How low can the energy of C₆H₅Cl go?

58 nonrelativistic electrons move in the continuum among 12 fixed point nuclei: one of charge 17, six of charge 6 and five of charge 1. All Coulomb terms are included. E is the infimum of the ground-state energy, in hartrees, over all positions of the nuclei. Bound it by hand.

Final and intermediate bounds are rounded outwards (lower ones down, upper ones up) unless marked ≈, with the constant K rounded down. Gaps come from the printed bounds.

1. The united atom. Drop every repulsion, and give a nucleus of charge Z the share Z/58 of the kinetic energy. The Hamiltonian becomes an average of bare atoms of charge 58, whose shells fill as 2, 8, 18, 30:
E ≥ −1682·(2 + 8/4 + 18/9 + 30/16) = −52983/4 ≥ −13246.

2. The nearest nucleus. The potential is linear in each nuclear charge, so at worst each is 0 or 17. By Baxter's inequality the whole potential energy is at least −Σ 35/dᵢ, where dᵢ is electron i's distance from the nearest nucleus. The kinetic energy at density ρ is at least K∫ρ^(5/3) (Lieb–Thirring), with K = 2.23 (Frank, Hundertmark, Jex and Nam), and Kρ^(5/3) − Wρ ≥ −cW₊^(5/2) with c = 0.4(0.6/K)^(3/2). Here c ≤ 0.0559. For W = 35/d − 35/0.17, ∫W₊^(5/2) ≤ 12·(5π²/4)·35^(5/2)·√0.17 ≤ 442400, so
E ≥ −0.0559·442400 − 58·35/0.17 ≥ −36672.

3. Teller's theorem. By Lieb and Oxford, Σ 1/rᵢⱼ averages at least the Hartree energy D less 1.68∫ρ^(4/3). Since 1.68ρ^(4/3) ≤ 0.25ρ^(5/3) + 0.84²ρ/0.25, that costs 0.84²·58/0.25 ≤ 163.7 and leaves K = 1.98, with c ≤ 0.0668. What remains is a Thomas–Fermi functional, in which atoms never bind, so each nucleus can be treated alone. The tangent to D at a cloud that screens Z/r to W = Z/(r(1 + ar)²) costs 0.4Z²a, and ∫W^(5/2) = (35π²/32)Z^(5/2)/√a.
Cl, with a = 2.4: 0.4·17²·2.4 + 0.0668·(35π²/32)·17^(5/2)/√2.4 ≤ 832.1
C, with a = 1.7: 0.4·6²·1.7 + 0.0668·(35π²/32)·6^(5/2)/√1.7 ≤ 73.25
H, with a = 0.93: 0.4·1²·0.93 + 0.0668·(35π²/32)·1^(5/2)/√0.93 ≤ 1.120
So E ≥ −832.1 − 6·73.25 − 5·1.120 − 163.7 ≥ −1441.

4. Separate atoms as the trial state. For this bound, take the fillings 1s² 2p⁶ 2s² 3d⁷ and 1s² 2p⁴, which needn't be the atom's own. Average over determinants and drop exchange. By Newton's theorem each pair repels by at most ⟨1/r⟩ of its later member, so each subshell sees a point charge Z* and can be hydrogenic. Within a nodeless one there is a further factor 1 − C(4n, 2n)/16ⁿ, at most 5/8 for 1s, 0.73 for 2p and 0.78 for 3d. Some combination of hydrogenic 1s and 2s is orthogonal to the 1s already chosen, and serves as 2s with energy at most −Z*²/8.
Cl 1s²: Z* = 17 − 5/16 = 16.6875, energy −2·16.6875²/2 ≤ −278.4
Cl 2p⁶: Z* = 17 − 2 − 2.5·0.73 = 13.175, energy −6·13.175²/8 ≤ −130.1
Cl 2s²: Z* = 17 − 8 − 0.5 = 8.5, energy −2·8.5²/8 ≤ −18.0
Cl 3d⁷: Z* = 17 − 10 − 3·0.78 = 4.66, energy −7·4.66²/18 ≤ −8.4
C 1s²: Z* = 6 − 5/16 = 5.6875, energy −2·5.6875²/2 ≤ −32.34
C 2p⁴: Z* = 6 − 2 − 1.5·0.73 = 2.905, energy −4·2.905²/8 ≤ −4.21
A hydrogen atom has −1/2.
Adding the atoms, E ≤ −434.9 − 6·36.55 − 5·1/2 ≤ −656.

Result: −1441 ≤ E ≤ −656. Relative to the trial state's total binding, 656, the gaps are 1919% (united atom), 5490% (Baxter and Lieb–Thirring) and 120% (Teller). Step 1 isn't extensive: for 3 copies of C₆H₅Cl the united atom gives −15138·(2 + 8/4 + 18/9 + 32/16 + 50/25 + 64/36) ≈ −178300, below step 2's −110016.